Bounds on the pair-binding energy of a wheel with 7 spokes in the attractive Hubbard model

The eight sites have one orbital each, and the 14 bonds are 1–2–…–8, 1–7, 1–8, 2–8, 3–8, 4–8, 5–8 and 6–8. The Hamiltonian is H = −t Σ hᵢⱼ + U Σ nᵢ↑nᵢ↓, where hᵢⱼ = Σσ (c†ᵢσ cⱼσ + h.c.) hops along a bond. Here t = 1 and U = −1, so energies are in units of t.

E(N) is the lowest energy of this finite lattice model with N electrons and any spin. We bound Δ = E(8) + E(6) − 2E(7).

Bounds are rounded outwards (lower ones down, upper ones up). Differences and percentages come from the printed numbers.

The one-electron levels are −3.8284, −1.2470 (twice), 0.4450 (twice), 1.8019 (twice) and 1.8284, so seven free electrons leave an open shell, with one in the two orbitals at 0.4450.

energy | N = 6 | N = 7 | N = 8 | second difference
free electrons | −12.6448 | −12.1998 | −11.7548 | 0.0000
least interaction energy | −3 | −3 | −4 | −1
best determinant found (upper bounds) | −13.773 | −13.723 | −13.885 | −0.212
Lanczos vector (upper bounds) | −13.867 | −13.817 | −14.070 | −0.303

The Lanczos vectors have spins 0, 1/2 and 0. To prove Δ < 0, a lower bound on E(7) must exceed the mean of its neighbours' upper bounds, −13.9685. For each N we minimize ⟨H⟩ over moments for which ⟨A†B⟩ is a positive semidefinite matrix and ⟨A†(Σnᵢ − N)⟩ = 0, averaging over the 14 permutations of the sites that preserve H, and verify the dual solution in interval arithmetic. For N = 7 every multiplet has a member with total Sᶻ = ½, so that is fixed too. At odd N, operators that lead to an impossible sector are set to annihilate the state. Rung 0 draws A and B from 1, cᵢσ, nᵢ, nᵢ↑nᵢ↓, cᵢ↑cᵢ↓ and the spins Sᵢ, and each later rung adds a family, all together with adjoints, spin-rotated images and i ↔ j.

rung | added | most moments | seconds | E(6) ≥ | E(7) ≥ | E(8) ≥ | Δ ≥ | Δ ≤
0 | – | 49 | 0.1 | −15.645 | −15.200 | −15.755 | −3.766 | 2.463
1 | nᵢ↓cᵢ↑ on the 8 sites | 67 | 0.2 | −13.936 | −14.017 | −14.397 | −0.699 | 0.097
2 | c†ⱼ↓cᵢ↑cᵢ↓ on the 14 bonds | 171 | 0.4 | −13.933 | −13.989 | −14.384 | −0.683 | 0.041
3 | nᵢcⱼ↑ on the 14 bonds | 315 | 0.9 | −13.905 | −13.914 | −14.219 | −0.490 | −0.109
4 | c†ᵢσ cⱼσ′ and cᵢσ cⱼσ′ on the 14 bonds | 429 | 1.6 | −13.898 | −13.897 | −14.193 | −0.457 | −0.143
5 | c†ₖ↓cᵢ↑cᵢ↓ on the 14 pairs i, k two bonds apart | 625 | 3.2 | −13.879 | −13.862 | −14.166 | −0.411 | −0.213
6 | nᵢcₖ↑ on the 14 pairs i, k two bonds apart | 720 | 6.1 | −13.874 | −13.838 | −14.126 | −0.366 | −0.261
7 | Sᶻᵢcⱼ↑ + S⁻ᵢcⱼ↓ on the 14 bonds | 1028 | 13 | −13.871 | −13.837 | −14.122 | −0.359 | −0.263

Rung 3 is the first to prove Δ < 0, so no chemical potential makes N = 7 the ground state. Moving one electron between two separate copies that hold 7 each lowers their total energy by 0.263 to 0.359. Rung 6 shows that the determinants' −0.212 is too high. The last brackets on the three energies are 0.004, 0.020 and 0.052 wide, which makes that on Δ 0.096 wide, or 32% of the trial states' |Δ|.

Rung 7 gives these bounds when it is told less about the sector. With only the mean number fixed, it admits an equal mixture of 6 and 8 electrons, so no list of operators could prove Δ < 0.

rung 7 with | E(6) ≥ | E(7) ≥ | E(8) ≥ | Δ ≥ | Δ ≤
no condition on Sᶻ | −13.871 | −14.010 | −14.122 | −0.359 | 0.083
only ⟨Σnᵢ⟩ = N | −13.871 | −14.018 | −14.122 | −0.359 | 0.099

These are some of the last rung's uncertified moments, with the symmetry-averaged trial states' in brackets.

moment | N = 6 | N = 7 | N = 8
⟨n₁⟩ | 0.766 (0.766) | 0.911 (0.911) | 1.055 (1.055)
⟨n₈⟩ | 0.636 (0.637) | 0.625 (0.626) | 0.615 (0.616)
Σ⟨nᵢ↑nᵢ↓⟩ | 1.329 (1.321) | 1.761 (1.723) | 2.486 (2.449)

Around other electron numbers, rung 7 gives:

N | E(N) ≥ | E(N) ≤ | Δ ≥ | trial Δ | Δ ≤
3 | −9.199 | −9.198 | – | – | –
4 | −10.876 | −10.870 | 0.313 | 0.327 | 0.339
5 | −12.228 | −12.215 | −0.317 | −0.307 | −0.281
6 | −13.871 | −13.867 | 1.669 | 1.702 | 1.710
7 | −13.837 | −13.817 | −0.359 | −0.303 | −0.263
8 | −14.122 | −14.070 | 0.303 | 0.347 | 0.451
9 | −14.000 | −13.976 | −0.377 | −0.321 | −0.273
10 | −14.207 | −14.203 | 1.346 | 1.379 | 1.387
11 | −13.060 | −13.051 | – | – | –